A ground-state bootstrap for a spin-½ chain with XXZ, ZXX, ZZ and Z terms

Each site n ∈ ℤ has a spin ½, with Pauli matrices Xₙ, Yₙ, Zₙ, and

H = Σₙ [XₙXₙ₊₁Zₙ₊₂ + ZₙXₙ₊₁Xₙ₊₂ + 0.5 ZₙZₙ₊₁ − 0.5 Zₙ].

Without a trial state, bound ⟨XₙXₙ₊₁Zₙ₊₂⟩ and the energy per site, e, in every translation-invariant ground state.

Bounds are rounded outwards (lower ones down, upper ones up). Widths and percentages come from the printed bounds.

A ground state is stationary and no local operator A can lower its energy, so ⟨[H, A]⟩ = 0 and ⟨A†[H, A]⟩ ≥ 0. Here

[H, Xₙ] = 2i(−0.5Yₙ + 0.5Zₙ₋₁Yₙ + 0.5YₙZₙ₊₁ + Xₙ₋₂Xₙ₋₁Yₙ + YₙXₙ₊₁Xₙ₊₂),
[H, Yₙ] = 2i(0.5Xₙ − 0.5Zₙ₋₁Xₙ − 0.5XₙZₙ₊₁ − Xₙ₋₂Xₙ₋₁Xₙ + Zₙ₋₂Xₙ₋₁Zₙ + Xₙ₋₁ZₙZₙ₊₁ + Zₙ₋₁ZₙXₙ₊₁ − XₙXₙ₊₁Xₙ₊₂ + ZₙXₙ₊₁Zₙ₊₂),
[H, Zₙ] = 2i(−Zₙ₋₂Xₙ₋₁Yₙ − Xₙ₋₁YₙZₙ₊₁ − Zₙ₋₁YₙXₙ₊₁ − YₙXₙ₊₁Zₙ₊₂).

A semidefinite program over locally translation-invariant density matrices on four spins gives only ⟨XₙXₙ₊₁Zₙ₊₂⟩ ≤ 0.708. Each line adds one equation, or the real part of one inequality, rescaled and with its strings translated to the origin. It was picked for its gain and brevity, from up to 12 violated ones tried at that step. Its value at the previous optimum and the program's new bound follow.
- A = 3X₁Z₂ + iY₁Z₂: ⟨11Z₁ + 6X₁X₂ − 10Z₁Z₂ − 30X₁X₂Z₃ − 10Z₁X₂X₃ + 6Z₁X₂X₃Z₄⟩ ≥ 3 (was −21.21), and now ⟨XₙXₙ₊₁Zₙ₊₂⟩ ≤ 0.355.
- A = X₁Y₂: ⟨X₁X₂ − Y₁Y₂ + 2Z₁Z₂ − 2X₁X₃ + 2Z₁Z₃ − X₁X₂Z₃ + Z₁Y₂Y₃ − 2X₁X₂X₃X₄ + 2X₁X₂Y₃Y₄ + 2X₁Z₂X₃Z₄⟩ = 0 (was −1.16), and now ⟨XₙXₙ₊₁Zₙ₊₂⟩ ≤ 0.332.
- A = X₁ − 2iY₁Z₂: ⟨9Z₁ − 10Z₁Z₂ − 4Z₁Z₃ − 26X₁X₂Z₃ − 10Z₁X₂X₃ − 8X₁X₂Z₄⟩ ≥ 4 (was 1.25), and now ⟨XₙXₙ₊₁Zₙ₊₂⟩ ≤ 0.326.
- A = X₁Z₂ + iY₁Z₂: ⟨3Z₁ + 2X₁X₂ − 2Z₁Z₂ − 6X₁X₂Z₃ − 2Z₁X₂X₃ + 2Z₁X₂X₃Z₄⟩ ≥ 1 (was 0.84), and now ⟨XₙXₙ₊₁Zₙ₊₂⟩ ≤ 0.315.

Starting afresh from e ≤ 1.802:
- A = 2Y₁ + iX₁Z₂: ⟨9Z₁ − 10Z₁Z₂ − 4Z₁Z₃ − 30X₁X₂Z₃ + 8Y₁Y₂Z₃ − 26Z₁X₂X₃ + 8Z₁Y₂Y₃ − 8X₁X₂Z₄⟩ ≥ 4 (was −61.99), and now e ≤ 0.400.
- A = Y₁ − iX₁Z₂ + Y₁Z₂: ⟨3Z₁ − 4Z₁Z₂ + 2Z₁Z₃ − 18X₁X₂Z₃ − 4Y₁Y₂Z₃ − 10Z₁X₂X₃ − 4Z₁Y₂Y₃ − 2Z₁Z₂Z₃ + 4X₁X₂Z₄ − 4X₁X₂Z₃Z₄⟩ ≥ 0 (was −11.71), and now e ≤ 0.306.
- A = 2X₂ − Z₁X₂ − 2iZ₁Y₂: ⟨29Z₁ + 8X₁X₂ − 22Z₁Z₂ − 8Z₁Z₃ − 18X₁X₂Z₃ − 38Z₁X₂X₃ + 4Z₁Z₂Z₃ − 16Z₁X₃X₄ + 8Z₁X₂X₃Z₄ + 8Z₁Z₂X₃X₄⟩ ≥ 12 (was −27.30), and now e ≤ 0.069.
The short conditions tried left ⟨XₙXₙ₊₁Zₙ₊₂⟩ ≥ −0.708 almost or wholly unchanged.

The state may be averaged over complex conjugation and over the Pauli strings that commute with H, which settles many equations. With the remaining ones that fit the window (for single strings A within it), and the inequalities of all A on k adjacent spins, the bounds are as follows. Widths are those of e, relative to the estimate |e| ≈ 1.25968 from the trial state below.

spins | k | equations | ⟨XₙXₙ₊₁Zₙ₊₂⟩ | e | width / |e| | time
3 | 1 | 0 | −1 to 0.874 | −2.099 to 0.085 | 173% | 0.08 s
4 | 2 | 2 | −0.708 to 0.245 | −1.562 to −0.184 | 109% | 0.1 s
5 | 3 | 10 | −0.577 to −0.109 | −1.359 to −0.559 | 64% | 0.7 s
6 | 3 | 46 | −0.576 to −0.135 | −1.359 to −0.581 | 62% | 8 s

A matrix-product state of bond dimension 32 has ⟨XₙXₙ₊₁Zₙ₊₂⟩ = −0.4808 and proves e ≤ −1.25968. On six spins:

conditions | ⟨XₙXₙ₊₁Zₙ₊₂⟩
equations only | −0.578 to 0.578
equations, k = 1 | −0.578 to 0.479
equations, k = 2 | −0.578 to 0.146
equations, k = 3 | −0.576 to −0.135
e ≤ −1.25968 only | −0.574 to −0.426
equations, k = 3, e ≤ −1.25968 | −0.557 to −0.447

The interval from commutators, of width 0.441, is 3.0 times wider than the one from the trial energy, of width 0.148. On six spins positivity alone gives e ≥ −1.359, and commutators add nothing to these digits. Without a trial state, the best bounds are −0.576 ≤ ⟨XₙXₙ₊₁Zₙ₊₂⟩ ≤ −0.135 and −1.359 ≤ e ≤ −0.581. They come from the first table's row for six spins. The programs' certificates are not printed.